⁷¹Br in the p3/2–f5/2–p1/2 shell model with pairing and quadrupole forces

⁷¹Br is modelled as seven protons and eight neutrons outside an inert ⁵⁶Ni core, in the finite basis of the orbits 1p3/2, 0f5/2 and 1p1/2 at ε = 0, 0.8 and 1.1 MeV. They interact only through isovector pairing of time-reversed states, with G = 0.3 MeV (so that a J = 0 pair in one orbit gains (j + ½)G), and the force −0.05 MeV·(r₁r₂/b²)² P₂(cos θ₁₂) between distinct nucleons, for oscillator orbitals of length b. Bound the ground-state energy E, the lowest of 44,133 levels.

Bounds are rounded outwards (lower ones down, upper ones up). Gaps come from the printed numbers, and each set of other percentages is rounded to sum to 100%, counting any unlisted rest.

Diagonal elements of the interaction V, in MeV:
p3/2–p3/2, J = 0…3: −0.80, −0.04, 0.12, −0.04
p3/2–f5/2, J = 1…4: −0.17, 0.05, 0.10, −0.07 (T = 0) and −0.15, −0.004, 0.15, −0.04 (T = 1)
p3/2–p1/2, J = 1, 2: −0.20, −0.04 (T = 0) and 0.20, 0.04 (T = 1)
f5/2–f5/2, J = 0…5: −1.13, −0.15, −0.02, 0.10, 0.12, −0.08
f5/2–p1/2, J = 2, 3: 0.03, −0.14 (T = 0) and −0.03, 0.14 (T = 1)
p1/2–p1/2, J = 0, 1: −0.30, 0
Between J = 0 pairs in p3/2, f5/2, p1/2, V ≈ [−0.80, −0.78, −0.71; −0.78, −1.13, −0.76; −0.71, −0.76, −0.30].

Average over all determinants of protons (p3/2)⁴ (f5/2)³, neutrons (p3/2)⁴ (f5/2)⁴. Pair counts times means of the unrounded V, isospin 0 then 1, are 10·(−0.0405) + 18·(−0.0325) for p3/2–p3/2, 14·(−0.0100) + 42·0.0100 for p3/2–f5/2 and 7·(−0.0331) + 14·(−0.0137) for f5/2–f5/2. With Σε = 5.6, this centroid gives E ≤ 4.47.

H is the sum over 105 pairs of V + (ε₁ + ε₂)/14, whose lowest eigenvalues, with their (J, T), are at least −2.223 (0, 1), −0.433 (1, 0), −0.360 (1, 0), −0.296 (2, 0) and −0.278 (2, 1). So E ≥ 105·(−2.223) ≥ −233.42. By Sasaki's bound one pair state holds at most (15 − 1)/2 = 7 pairs, so filling the multiplets gives E ≥ 21·(−2.223) + 21·(−0.433) + 21·(−0.360) + 35·(−0.296) + 7·(−0.278) ≥ −75.65.

Minimizing ⟨H⟩ over two-body density matrices that obey necessary conditions gives a lower bound. Coupled to good angular momentum, the matrix has 63 entries, with ⟨T²⟩ ≥ 3/4. D, Q and G require ⟨O†O⟩ ≥ 0 for O = aa, a†a† and a†a, and T1 and T2 require ⟨O†O + OO†⟩ ≥ 0 for a†a†a† and a†a†a, in blocks labelled by the rank and isospin of O. Where a row's optimum clearly violates a block not yet imposed, one is named.
conditions | blocks, largest size | E ≥ | gap | violated eigenvalue | time
D | 10, 5 | −233.38 | 5151% | G(1, 0): −9.8 | 30 ms
DQ | 20, 5 | −74.68 | 1647% | G(1, 0): −3.5 | 40 ms
DG | 22, 8 | −6.53 | 143% | Q(3, 0): −0.18 | 70 ms
DQG | 32, 8 | −4.51 | 98% | T2(1/2, 1/2): −0.24 | 70 ms
+T1 | 45, 22 | −3.89 | 85% | T2(5/2, 1/2): −0.12 | 0.1 s
+T2 | 60, 66 | −1.91 | 41% | – | 1 s
From above, Hartree–Fock (0.2 s) gives 2.62 and diagonalization (44,133 states, 6 s) gives −0.06. So −1.91 ≤ E ≤ −0.06 MeV, with the lower bound from the +T2 row, whose own certificate isn't printed. Gaps to that upper bound are shares of 4.53 MeV, the trial state's gain below the centroid.

In the trial state, the DQG certificate's squares make up its gap of 4.45 MeV (G 66%, Q 34%). Of its 12 G blocks, these matter most. Listed, from unrounded values, are the lowest eigenvalue at the DQ optimum, the MeV lost if the block is dropped, its squares' value in the trial state, and the main transitions in its leading square (where that is well determined).
block | eigenvalue | loss | value | transitions
(1, 0) | −3.50 | 3.3 | 0.42 | 46% p3/2→p3/2, 37% f5/2→f5/2, 13% f5/2→p3/2
(3, 0) | −2.99 | 1.5 | 0.45 | 43% p1/2→f5/2, 25% f5/2→p1/2, 16% f5/2→f5/2
(2, 0) | −2.99 | 0.86 | 0.39 | 40% p1/2→f5/2, 25% f5/2→p1/2, 17% f5/2→p3/2
(5, 0) | −2.56 | 0.36 | 0.32 | 100% f5/2→f5/2
(1, 1) | −0.83 | 0.26 | 0.53 | 39% f5/2→p3/2, 23% p1/2→p1/2, 22% f5/2→f5/2
(4, 0) | −2.42 | 0.18 | 0.13 | 67% f5/2→p3/2, 33% p3/2→f5/2
(2, 1) | −0.71 | 0.063 | 0.25 | 52% p1/2→p3/2, 22% f5/2→p3/2, 17% f5/2→p1/2
(0, 0) | 3.06 | 0.053 | 0.10 | –

The orbits' occupations (uncertified), and the number of pairs in the fullest J = 0 isotriplet, with I the total spin:
optimum | p3/2 | f5/2 | p1/2 | pairs | ⟨I²⟩
DQ | 5.38 | 7.62 | 2.00 | 36.70 | −347.7
DQG | 5.80 | 7.42 | 1.78 | 4.53 | 0.0
+T1 | 6.02 | 7.39 | 1.59 | 4.48 | 0.0
+T2 | 6.58 | 7.31 | 1.11 | 3.94 | 2.1
Hartree–Fock | 7.52 | 6.92 | 0.56 | 2.65 | 16.8
diagonalization | 6.85 | 6.97 | 1.18 | 3.58 | 8.8

With ⟨H⟩ ≤ −0.06 added, the last rung proves that the lowest state has, on average, 4.21 to 7.96 nucleons in p3/2, 4.75 to 9.70 in f5/2 and 0.04 to 3.39 in p1/2.